Ternary alloy on the kagome lattice: how to share the energy among clusters

The infinite kagome lattice consists of the integer points (x, y) with x and y not both even, with metric R² = x² + xy + y². Each site holds an atom X, Y or Z. An X or Y has the energy −μ, and a pair of them has V, labelled by its symmetry class and species. Z has no energy.

class | R² | example | pairs per site
1 | 1 | (1,0) to (0,1) | 2

Bound the ground-state energy per site, E₀, for (V₁_XX, V₁_YY, V₁_XY, μ_X, μ_Y) = (12, 11, 2, 20, 12), (4, 2, −2, 1, 3) and (3, 1, 3, 2, 3).

With θ and P the fractions of sites and of ordered pairs that hold those species, the energy per site is E = 2V₁_XX P₁_XX + 2V₁_YY P₁_YY + 4V₁_XY P₁_XY − μ_X θ_X − μ_Y θ_Y. If a cluster's energy ε averages to E over its symmetry images, then E₀ ≥ min ε. Equal shares divide each coefficient by the number of such terms in the cluster. Optimized shares, from a linear program, move weight between terms that are congruent under the lattice's symmetries. Consistent marginals also allow differences of congruent products that are not in H, which average to zero too. Every bound is checked exactly on all states. The clusters need not be nested, and a site's letter also stands for its value.

sites | cluster | terms in θ_X, θ_Y, P₁_XX, P₁_YY, P₁_XY | states up to symmetry
3 | a (1,0), b (0,1), c (1,1) | 3, 3, 3, 3, 6 | 10
4 | a (1,0), b (0,1), c (2,1), d (1,2) | 4, 4, 2, 2, 4 | 27
6 | a (0,−1), b (1,−1), c (−1,0), d (1,0), e (−1,1), f (0,1) | 6, 6, 6, 6, 12 | 92
7 | a (1,0), b (3,0), c (0,1), d (1,1), e (2,1), f (3,1), g (1,2) | 7, 7, 9, 9, 18 | 1134

The 3-site cluster can be checked by hand. The table below lists its states up to symmetry, with their sums of the terms in θ_X, θ_Y, P₁_XX, P₁_YY, P₁_XY, and their energies.
For (12, 11, 2, 20, 12), equal shares for (θ_X, θ_Y, P₁_XX, P₁_YY, P₁_XY) are (−20/3, −4, 8, 22/3, 4/3), which gives ε₁ ≥ −28/3.
For (4, 2, −2, 1, 3), equal shares are (−1/3, −1, 8/3, 4/3, −4/3), which gives ε₂ ≥ −11/3.
For (3, 1, 3, 2, 3), equal shares are (−2/3, −1, 2, 2/3, 2), which gives ε₃ ≥ −4/3.

abc | sums of its terms | 3ε₁ | 3ε₂ | 3ε₃
ZZZ | 0, 0, 0, 0, 0 | 0 | 0 | 0
ZZX | 1, 0, 0, 0, 0 | −20 | −1 | −2
ZZY | 0, 1, 0, 0, 0 | −12 | −3 | −3
ZXX | 2, 0, 1, 0, 0 | −16 | 6 | 2
ZXY | 1, 1, 0, 0, 1 | −28 | −8 | 1
ZYY | 0, 2, 0, 1, 0 | −2 | −2 | −4
XXX | 3, 0, 3, 0, 0 | 12 | 21 | 12
XXY | 2, 1, 1, 0, 2 | −20 | −5 | 11
XYY | 1, 2, 0, 1, 2 | −14 | −11 | 6
YYY | 0, 3, 0, 3, 0 | 30 | 3 | −3

For (12, 11, 2, 20, 12), take species Y at (1,1); species X at (0,1); otherwise species Z, with periods (2,0), (0,2) (3-site cell). Its moments (θ_X, θ_Y, P₁_XX, P₁_YY, P₁_XY) are (1/3, 1/3, 0, 0, 1/6), so E₀ ≤ −28/3. The table gives a lowest state of each cluster under equal shares, and its lower bounds. Gaps, in brackets, are relative to the ordering energy (a uniformly random configuration’s energy minus this one’s), −14/3 + 28/3 = 14/3. Consistent marginals gain nothing over optimized shares on these clusters. An entry “same” repeats the bound to its left.

sites | lowest state | equal | optimized
3 | ZXY | −28/3 | same
4 | XYXY | −12 (57%) | same
6 | XYYXXY | −12 (57%) | same
7 | XXYZZYX | −100/9 (38%) | −28/3

So E₀ = −28/3. On 7 sites equal shares pick XXYZZYX, which, averaged over the cluster's symmetries, gives ⟨dˣ⟩ = 0 but ⟨gˣ⟩ = 1 (aˣ is 1 if a holds X, and otherwise 0), although these are congruent.

For (4, 2, −2, 1, 3), take species X where x + y ≡ 0 mod 2; otherwise species Y (3-site cell). Its moments are (1/3, 2/3, 0, 1/3, 1/3), so E₀ ≤ −11/3. Gaps, in brackets, are relative to the ordering energy, −8/9 + 11/3 = 25/9. Consistent marginals gain nothing over optimized shares on these clusters.

sites | lowest state | equal | optimized
3 | XYY | −11/3 | same
4 | XYXY | −6 (84%) | same
6 | XYYXXY | −6 (84%) | same
7 | XYYYXYY | −79/21 (3.4%) | −11/3

So E₀ = −11/3. On 7 sites equal shares pick XYYYXYY, which gives ⟨dʸgˣ⟩ = 0 but ⟨dˣgʸ⟩ = 1/2.

For (3, 1, 3, 2, 3), take species Z where x ≡ 0 mod 2; otherwise species Y (3-site cell). Its moments are (0, 2/3, 0, 1/3, 0), so E₀ ≤ −4/3. Gaps, in brackets, are relative to the ordering energy, 5/9 + 4/3 = 17/9. Consistent marginals gain nothing over optimized shares on these clusters.

sites | lowest state | equal | optimized
3 | ZYY | −4/3 | same
4 | ZYZY | −3/2 (8.8%) | same
6 | ZYYZZY | −3/2 (8.8%) | same
7 | YYYZZYY | −107/63 (19%) | −4/3

So E₀ = −4/3. On 7 sites equal shares pick YYYZZYY, which gives ⟨dʸ⟩ = 0 but ⟨gʸ⟩ = 1.

The linear programs for the two largest clusters took 0.04 s on 6 sites and 0.4 s on 7 sites.